Stretching zero-point energy of tribromoethylene

Consider the 5 bonds of tribromoethylene (SMILES BrC=C(Br)Br), leaving out all other motion: 1 is C–Br (1.882 Å, a = 1.65 Å⁻¹); 2 is C–C (1.339 Å, a = 1.88 Å⁻¹); 3 is C–Br (1.901 Å, a = 1.65 Å⁻¹); 4 is C–Br (1.885 Å, a = 1.66 Å⁻¹); 5 is C–H (1.091 Å, a = 1.92 Å⁻¹). With Δrᵢ a bond's extension and aᵢ its Morse parameter, let xᵢ = aᵢΔrᵢ ∈ ℝ, pᵢ = −i∂/∂xᵢ and yᵢ = 1 − exp(−xᵢ). Wilson's kinetic matrix and B3LYP/def2-SVP force constants, rounded and without couplings under 0.4%, give symmetric matrices g and f. In cm⁻¹, H = p·gp + y·fy, with

p·gp = 4.41(p₁² + p₃²) + 9.93p₂² + 4.46p₄² + 66.8p₅² − 5(p₁p₂ + p₂p₄) − 3.6p₁p₅ − 4.3p₂p₃ − 5.2p₂p₅ − 3.4p₃p₄,
y·fy = 30300y₁² + 67300y₂² + 27600y₃² + 28800y₄² + 39000y₅² + 6300y₁y₂ + 390y₁y₃ + 310y₁y₄ + 710y₁y₅ + 5600y₂y₃ + 5700y₂y₄ + 6200y₃y₄.

Bound its lowest eigenvalue E. All claims are about this model, not about experiment.

Bounds, including any figure marked "at least", are rounded outwards (lower ones down, upper ones up); within lower bounds, ε and d·η/2 are rounded up. The percentages below come from the printed numbers.

Uncoupled, each bond would be a Morse oscillator with energy √(gᵢᵢfᵢᵢ) − gᵢᵢ/4, in all 364.442 + 815.007 + 347.776 + 357.281 + 1597.363 = 3481.869. Since |2gᵢⱼpᵢpⱼ| ≤ ε(gᵢᵢpᵢ² + gⱼⱼpⱼ²) for ε = |gᵢⱼ|/√(gᵢᵢgⱼⱼ), and likewise for f, paying for the cross terms leaves the shares (0.517, −0.18, 0.291, 0.24, 0.794) of the gᵢᵢ and (0.906, 0.8, 0.818, 0.819, 0.989) of the fᵢᵢ. With a share that is negative, this way of separating the bonds gives no useful bound.

Completing a square with any vector field F(x) gives p·gp ≥ div F − F·g⁻¹F. Take F = N(y − η) for a matrix N with diagonal d, so that div F = Σdᵢ(1 − yᵢ), and put η = f⁻¹d/2. What remains is a quadratic form, and

E ≥ tr N − d·η/2 whenever f − Nᵀg⁻¹N ⪰ 0.

For N = diag(188.2, 357.4, 142.8, 138.4, 1463.9) that matrix has the pivots 19400, 36100, 16900, 17100, 3.71, and E ≥ 2290.7 − 14.68. The choice N = √(gf) makes the matrix vanish. Its trace is half the sum of the harmonic frequencies 400.7, 694.3, 784.6, 1642.0, 3234.1, which before their rounding is at least 3377.87. It has d = (341.97, 790.06, 314.05, 319.24, 1612.55) and η = (0.00480, 0.00526, 0.00462, 0.00450, 0.0206), whose unrounded values give d·η/2 ≤ 20.98.

From above, take the product of exp(−bᵢ(1 − mᵢ)xᵢ + bᵢyᵢ), with b = (82.89, 82.33, 79.11, 80.36, 24.16) and means ⟨y⟩ = m = (0.00517, 0.0054, 0.00516, 0.0051, 0.0206). Its energy is 1730.54 (kinetic) + 1730.65 (variances) + 21.55 (m·fm). Ritz's method multiplies it by polynomials in y. Each distance below is to the best opposite bound, 3356.89 or 3357.21, relative to the anharmonic correction 20.98.

method | bound | distance | time
N diagonal | ≥ 2276.02 | 5150% | 20 ms
N on bonds that meet (17 entries) | ≥ 3309.2 | 229% | 20 ms
N full (25 entries) | ≥ 3356.89 | 1.5% | 10 ms
degree 0 (1 function) | ≤ 3482.8 | 600% | 30 ms
degree 2 (21 functions) | ≤ 3377.7 | 99% | 30 ms
degree 4 (126 functions) | ≤ 3361.3 | 21% | 40 ms
degree 6 (462 functions) | ≤ 3358.1 | 5.8% | 50 ms
degree 8 (1287 functions) | ≤ 3357.40 | 2.4% | 90 ms
degree 12 (6188 functions) | ≤ 3357.21 | 1.5% | 300 ms

So 3356.89 ≤ E ≤ 3357.21 for tribromoethylene, and the uncoupled value is too high by at least 120.

Forcing some entries of N to zero, and maximizing its trace again, shows what the 5 kinds of pair with the largest |NᵢⱼNⱼᵢ| are worth; the loss is the fall in the lower bound. Couplings are relative to the geometric mean of the diagonal, and the correlation of the y's is the Ritz state's.

pairs | bonds | in g | in f | correlation | loss
(2,4) | C–C, C–Br | −0.376 | 0.065 | −0.222 | 190
(1,2) | C–Br, C–C | −0.378 | 0.070 | −0.223 | 180
(3,4) | C–Br, C–Br | −0.383 | 0.110 | −0.313 | 140
(2,3) | C–C, C–Br | −0.325 | 0.065 | −0.196 | 160
(2,5) | C–C, C–H | −0.101 | 0 | −0.049 | 76

For other masses, recalculate the full N, and the Ritz value at degree 12 with b and m adapted to the new g. A deuteron on bond 5 makes g₅₅ = 35.99 and 2929.66 ≤ E ≤ 2930.00.

Gaps and ratios use the printed bounds unless stated. Intermediate decimals and uncertified values are each rounded from full precision. The final lower bound is that of the full N, kept to eight decimals.